O(2) quantum rotors on the two-leg ladder

Each site of the infinite two-leg ladder has a unit vector n with 2 components, whose squared angular momentum L² has levels l². A site has 2 leg bonds and 1 rung bond.
H = ½ Σ L_i² − (3/2) Σ_leg n_i·n_j − ¾ Σ_rung n_i·n_j.
Bound the ground-state energy per site, e.

Bounds are rounded outwards (lower ones down, upper ones up). Gaps come from the printed bounds.

Write the coupling as −(15/8)n·γn, where the matrix γ has 0.4 on leg bonds and 0.2 on rung bonds. Then −1 ≤ γ ≤ 1, and dropping L² gives e ≥ −15/8. Next give each bond the share |γ_ij| of its ends' kinetic energy. Its ground state is rotation invariant, and there it is |γ_ij| times the pendulum L² − (15/4) cos θ, with cos θ = n_i·n_j, which is tridiagonal on the zonal harmonics C_l, since cos θ C_l = ½(C_(l+1) + C_|l−1|). Its off-diagonal entries are negative, so putting any positive numbers in place of the C_l bounds it by the least ratio of a row's value to its C_l. Successive ratios C_l/C_(l−1) = 0.653, 0.306, 0.167, 0.114, 1, 1, … give at least −2.449. The shares add up to ½ per site, so e ≥ −1.225.

Completing a square gives L_i² ≥ div F_i − F_i² for any tangent field F_i. For a matrix B = b(γ), let F_i be the part of (Bn)_i tangent to the sphere, and s = n_i·(Bn)_i. Then L_i² ≥ B_ii − s + s² − (Bn)_i², and s² − s ≥ −1/4. What is left of H is a quadratic form in unit vectors, which its extreme eigenvalue bounds, so
e ≥ ½ tr b − 1/8 − ½ max(b² + (15/4)γ),
with the trace taken per site and the maximum over −1 ≤ γ ≤ 1. Closed walks, with steps u = 0.4 and v = 0.2, give tr γ² = 2u² + v² = 0.36, tr γ⁴ = 6u⁴ + 12u²v² + v⁴ = 0.232 and tr γ⁶ = 20u⁶ + 90u⁴v² + 30u²v⁴ + v⁶ = 0.181824, while tr γ = tr γ³ = tr γ⁵ = 0.
b = 1.5 − 1.25γ has tr b = 1.5 and b² + (15/4)γ = 2.25 + 1.5625γ² ≤ 3.813, so e ≥ −1.282.
b = 1.9 − 1.2γ − 0.52γ² has tr b = 1.7128 and b² + (15/4)γ = 3.61 − 0.81γ − 0.536γ² + 1.248γ³ + 0.2704γ⁴ ≤ 3.783, so e ≥ −1.161.
b = 1.94 − 0.966γ − 0.512γ² − 0.347γ³ has tr b = 1.75568 and b² + (15/4)γ = 3.7636 + 0.00192γ − 1.053404γ² − 0.357176γ³ + 0.932548γ⁴ + 0.355328γ⁵ + 0.120409γ⁶ ≤ 3.7637, so e ≥ −1.130.
The spherical model's b = √(3.75 − (15/4)γ) has tr b ≥ 1.8069 by Gauss quadrature, so e ≥ −1.097, which is the spin-wave energy less 1/8.

From above, independent rotors with |ψ|² = exp(κ cos θ) have ⟨cos θ⟩ = m(κ) = I₁(κ)/I₀(κ) and energy (1/8)κm − (15/8)m². At κ = 4, m = 0.8635 and e ≤ −0.966. The bound from a Jastrow state, |ψ|² = exp(−0.84 × potential energy), is only −0.437.

The table collects the lower bounds, by the degree of b. Gaps to −0.966 are relative to the best trial state's zero-point energy, −0.966 + 15/8 = 0.909.
method | e ≥ | gap | seconds
single bonds | −1.225 | 28% | –
degree 1 | −1.282 | 35% | 0.005
degree 2 | −1.161 | 21% | 0.008
degree 3 | −1.130 | 18% | 0.01
degree 5 | −1.108 | 16% | 0.02
degree 8 | −1.102 | 15% | 0.06
square root | −1.097 | 14% | 0.1
So −1.097 ≤ e ≤ −0.966. Second-order perturbation theory gives −(9/4 + 1/2 × 9/16)/2 ≈ −1.266, below the proved floor. Spin waves give −15/8 + 1/2 × 1.807 ≈ −0.97.

With the coupling scaled, and the better lower bound's gap relative to the size of the upper bound:
factor | e ≥ (bonds) | e ≥ (square root) | e ≤ | state | gap
1/8 | −0.0507 | −0.0394 | −0.0180 | Jastrow | 119%
1/4 | −0.171 | −0.143 | −0.060 | Jastrow | 138%
1/2 | −0.490 | −0.424 | −0.313 | product | 35%
2 | −2.817 | −2.598 | −2.441 | product | 6.4%
4 | −6.166 | −5.819 | −5.625 | product | 3.4%
16 | −27.32 | −26.52 | −26.18 | product | 1.3%